Two-electron density-matrix bounds for triplet m-xylylene (C₈H₈), (10e, 10o)

The model geometry, chosen for the triplet, is planar C2v, with these bond lengths in Å: C1–C2, C6–C7 1.38; C2–C3, C5–C6 1.43; C2–C8, C6–C8 1.41; C3–C4, C4–C5 1.38; C1–H1, C7–H7 1.07; C1–H2, C7–H6 1.07; C3–H3, C5–H5 1.08; C4–H4 1.08; C8–H8 1.08. Angles: C5–C4–C3 121°, C2–C3–C4 121°, C1–C2–C3 121°, H3–C3–C4 121°, H1–C1–C2 121°, H2–C1–C2 121°. Dihedral: H1–C1–C2–C3 0°. H is the Coulomb Hamiltonian of 10 electrons in the 10 natural orbitals of a ³B₂ CASSCF/6-31G solution, with 23 inner orbitals (13 a₁, 10 b₂) kept full. This finite model is defined by its integrals in double precision, and its lower bounds say nothing about the continuum.

Orbitals (C2v labels; main atomic weights):
1 (a₁): σ(C8–H8); H8 1s 44%, C8 2p 41%
2 (b₁): π(C–C); C2/C6 2p 35%, C4/C8 2p 29%, C3/C5 2p 28%
3 (a₂): π(C–C); C2/C6 2p 49%, C1/C7 2p 28%
4 (b₁): π(C–C); C4 2p 35%, C3/C5 2p 22%, C8 2p 18%
5 (b₁): nonbonding π; C1/C7 2p 65%, C8 2p 34%
6 (a₂): nonbonding π; C3/C5 2p 54%, C1/C7 2p 45%
7 (b₁): π*(C–C); C4 2p 35%, C3/C5 2p 22%, C8 2p 18%
8 (a₂): π*(C–C); C2/C6 2p 51%, C1/C7 2p 26%
9 (b₁): π*(C–C); C2/C6 2p 36%, C3/C5 2p 27%, C8 2p 15%
10 (a₁): σ*(C8–H8); H8 1s 54%, C8 2p 26%

The determinant Φ with occupations |2222110000⟩ and unpaired spins up lies at −307.4056 hartree. E is H's lowest triplet eigenvalue, in millihartree (mEh) from there, and −E will be called the correlation energy. How closely does each positivity condition bound E, and what does it forbid?

Energy bounds are rounded outwards (lower ones down, upper ones up). The gaps and percentages that follow come from the printed numbers, and are rounded down where marked ≥.

⟨H⟩ is linear in the one- and two-electron density matrices (the moments), so its minimum under conditions that every state obeys is a lower bound, here certified in interval arithmetic. The minimizing moments are called the optimum. With annihilators a, occupations n = a†a and their total N, ⟨B†B⟩ ≥ 0 for any linear combination B of monomials aa (D), a†a† (Q) or a†a (G). For aaa (T1) or a†aa (T2), the three-electron terms cancel in ⟨B†B + BB†⟩ ≥ 0. With S_z = S = 1, the sum rules are ⟨X(N↑ − 6)⟩ = ⟨X(N↓ − 4)⟩ = ⟨XS₊⟩ = 0 for X = 1 or a†a. They fix 15 ↑↑, 24 ↑↓ and 6 ↓↓ electron pairs, and 6, 24 and 15 hole pairs. The 2,144 distinct moments fill blocks of these sizes.
operators | A₁ | A₂ | B₁ | B₂
D, Q, ΔS_z = 0 | 38 | 12 | 20 | 30
D, Q, ΔS_z = ±1 | 14 | 6 | 10 | 15
G, ΔS_z = 0 | 76 | 24 | 40 | 60
G, ΔS_z = ±1 | 38 | 12 | 20 | 30
T1, ΔS_z = ±1/2 | 96 | 129 | 135 | 90
T1, ΔS_z = ±3/2 | 26 | 34 | 30 | 30
T2, ΔS_z = ±1/2 | 308 | 417 | 455 | 270
T2, ΔS_z = ±3/2 | 96 | 129 | 135 | 90

H couples Φ by V = 94 mEh to a function with occupations |2212110100⟩ that lies Δ = 459 above it, so those two alone reach about Δ/2 − √(V² + Δ²/4) = −19. Full CI (7,516 ³B₂ functions) gives a state Ψ with the leading weights |2222110000⟩ 0.802, |2212110100⟩ 0.045, |2221111000⟩ 0.039, |2220112000⟩ 0.012, |2122110010⟩ 0.011, |2211111100⟩ 0.011 and occupations 1.981, 1.949, 1.895, 1.885, 1.001, 1.001, 0.117, 0.105, 0.048, 0.019. Ψ proves E ≤ −128.935 and is numerically exact, so a lower bound's gap to that is its own slack. Among cheaper upper bounds, CISD (263 functions) gives −115.6, CISDT (1,357 functions) gives −124.4 and CISDTQ (3,733 functions) gives −128.51, with excitations counted by orbital occupations.

In the ladder, Pauli caps each spin orbital at one electron. An eigenvalue is the least value of a condition's mean square over B with coefficients of norm 1, and the last column has those below −10⁻⁵ of the next two conditions, at each optimum.
conditions | E ≥ | gap | gap over −E | seconds | eigenvalues
D | −5625 | 5496.065 | 4263% | 3.6 | Q −4.0, G −21
D+Pauli | −3605 | 3476.065 | 2696% | 3.8 | Q −1.0, G −7.4
DQ | −1158 | 1029.065 | 798% | 4.6 | G −3.2, T1 −0.40
DG | −150.9 | 21.965 | 17% | 5.2 | Q −0.033, T1 −0.038
DQG | −145.68 | 16.745 | 13% | 5.1 | T1 −0.017, T2 −0.029
DQG+T1 | −134.84 | 5.905 | 4.6% | 9.8 | T2 −0.0058
DQG+T2 | −129.636 | 0.701 | 0.54% | 76 | T1 −0.00003
DQG+T1+T2 | −129.635 | 0.700 | 0.54% | 72 | –

D alone lets orbital 1 [σ(C8–H8)] hold 4.97 electrons, and Pauli closes 37% of the D gap.

The D+Pauli optimum violates Q, for example on orbital 1 [σ(C8–H8)]. For B = a†₁↑a†₁↓, B†B = (1−n₁↑)(1−n₁↓) = 1 − n₁↑ − n₁↓ + n₁↑n₁↓ has the mean 0.008 in Ψ, but −0.988 in that optimum. In all, Q closes 70% of the D+Pauli gap. Imposing this inequality alone gives E ≥ −3163, or 18% of the gain from Q.

The DQ optimum violates G, for example on orbitals 7 [π*(C–C)] and 10 [σ*(C8–H8)]. For B = a†₇↑a₁₀↓, B†B = (1−n₇↑)n₁₀↓ = n₁₀↓ − n₇↑n₁₀↓ has the mean 0.008 in Ψ, but −0.982 in that optimum. In all, G closes 98% of the DQ gap. Imposing this inequality alone gains next to nothing. All of G on these 2 orbitals gains next to nothing.

The DG optimum violates Q, for example on orbitals 3, 4 [π(C–C)] and 7, 8 [π*(C–C)]. Take B₁ = a†₃↑a†₈↑ and B₂ = a†₄↑a†₇↑.
rounded mean of | Ψ | DG
B₁†B₁ = (1−n₃↑)(1−n₈↑) = 1 − n₃↑ − n₈↑ + n₃↑n₈↑ | 0.010 | 0.003
B₂†B₂ = (1−n₄↑)(1−n₇↑) = 1 − n₄↑ − n₇↑ + n₄↑n₇↑ | 0.009 | −0.002
B₁†B₂ = a₈↑a₃↑a†₄↑a†₇↑ = a†₄↑a†₇↑a₈↑a₃↑ | −0.004 | −0.009
The last column's −0.002 for B₂ is already impossible, and the cross term makes it worse. For B = B₁ + B₂, ⟨B†B⟩ = 0.003 − 0.002 − 2×0.009 = −0.017, against 0.011 in Ψ. In all, Q closes 24% of the DG gap. Imposing this 2×2 block alone gives E ≥ −150.7, or 3.8% of the gain from Q. All of Q on these 4 orbitals gives E ≥ −150.7, or 3.8% of that gain.

The DQG optimum violates T1, for example on orbitals 1 [σ(C8–H8)], 7 [π*(C–C)] and 10 [σ*(C8–H8)]. For B = a₁₀↑a₇↑a₁↑ (braces are anticommutators), {B†, B} = n₁↑n₇↑n₁₀↑ + (1−n₁↑)(1−n₇↑)(1−n₁₀↑) = 1 − n₁↑ − n₇↑ − n₁₀↑ + n₁↑n₇↑ + n₁↑n₁₀↑ + n₇↑n₁₀↑ has the rounded mean 0.000 in Ψ, but −0.003 in that optimum. In all, T1 closes 65% of the DQG gap. Imposing this inequality alone gives E ≥ −145.66, or 0.2% of the gain from T1. All of T1 on these 3 orbitals gives E ≥ −145.63, or 0.5% of that gain.

The DQG optimum violates T2, for example on orbitals 7 [π*(C–C)] and 10 [σ*(C8–H8)]. For B = a†₁₀↓a₁₀↑a₇↑, {B†, B} = n₇↑n₁₀↑(1−n₁₀↓) + (1−n₇↑)(1−n₁₀↑)n₁₀↓ = n₁₀↓ + n₇↑n₁₀↑ − n₇↑n₁₀↓ − n₁₀↑n₁₀↓ has the mean 0.001 in Ψ, but −0.003 in that optimum. In all, T2 closes 96% of the DQG gap. Imposing this inequality alone gains next to nothing. All of T2 on these 2 orbitals gains next to nothing.

The DQG+T1 optimum violates T2, for example on orbitals 1 [σ(C8–H8)], 7 [π*(C–C)] and 10 [σ*(C8–H8)]. For B = a†₇↓a₁₀↓a₁↓, {B†, B} = n₁↓(1−n₇↓)n₁₀↓ + (1−n₁↓)n₇↓(1−n₁₀↓) = n₇↓ − n₁↓n₇↓ + n₁↓n₁₀↓ − n₇↓n₁₀↓ has the mean 0.0005 in Ψ, but −0.0004 in that optimum. In all, T2 closes 88% of the DQG+T1 gap. Imposing this inequality alone gains next to nothing. All of T2 on these 3 orbitals gains next to nothing.

The optima's moments, here and above, are uncertified. In this selection, n with no arrow counts both spins, and S is an orbital's spin.
rounded mean of | Ψ | DQG+T1+T2 | DQG+T1 | DQG | DQ
n₁ | 1.981 | 1.980 | 1.978 | 1.978 | 1.001
n₂ | 1.949 | 1.949 | 1.949 | 1.943 | 1.000
n₃ | 1.895 | 1.894 | 1.891 | 1.893 | 1.000
n₄ | 1.885 | 1.883 | 1.875 | 1.867 | 1.000
n₅, n₆ | 1.001 | 1.001 | 1.002 | 1.001 | 1.000
n₇ | 0.117 | 0.119 | 0.127 | 0.134 | 1.000
n₈ | 0.105 | 0.107 | 0.109 | 0.108 | 1.000
n₉ | 0.048 | 0.048 | 0.047 | 0.054 | 1.000
n₁₀ | 0.019 | 0.019 | 0.020 | 0.022 | 0.999
a†₇↑a†₇↓a₄↓a₄↑ | −0.111 | −0.112 | −0.111 | −0.113 | −0.001
a†₁₀↑a†₁₀↓a₁↓a₁↑ | −0.090 | −0.090 | −0.091 | −0.093 | 0.000
a†₈↑a†₈↓a₃↓a₃↑ | −0.090 | −0.090 | −0.092 | −0.093 | −0.009
S₅·S₆ | 0.238 | 0.237 | 0.236 | 0.234 | −0.194
S₄·S₇ | 0.014 | 0.014 | 0.015 | 0.016 | 0.168

So −129.635 ≤ E ≤ −128.935. CISD provably holds at least 115.6/145.68 ≥ 79.3% of the correlation energy by DQG, and 115.6/129.635 ≥ 89.1% by DQG+T1+T2.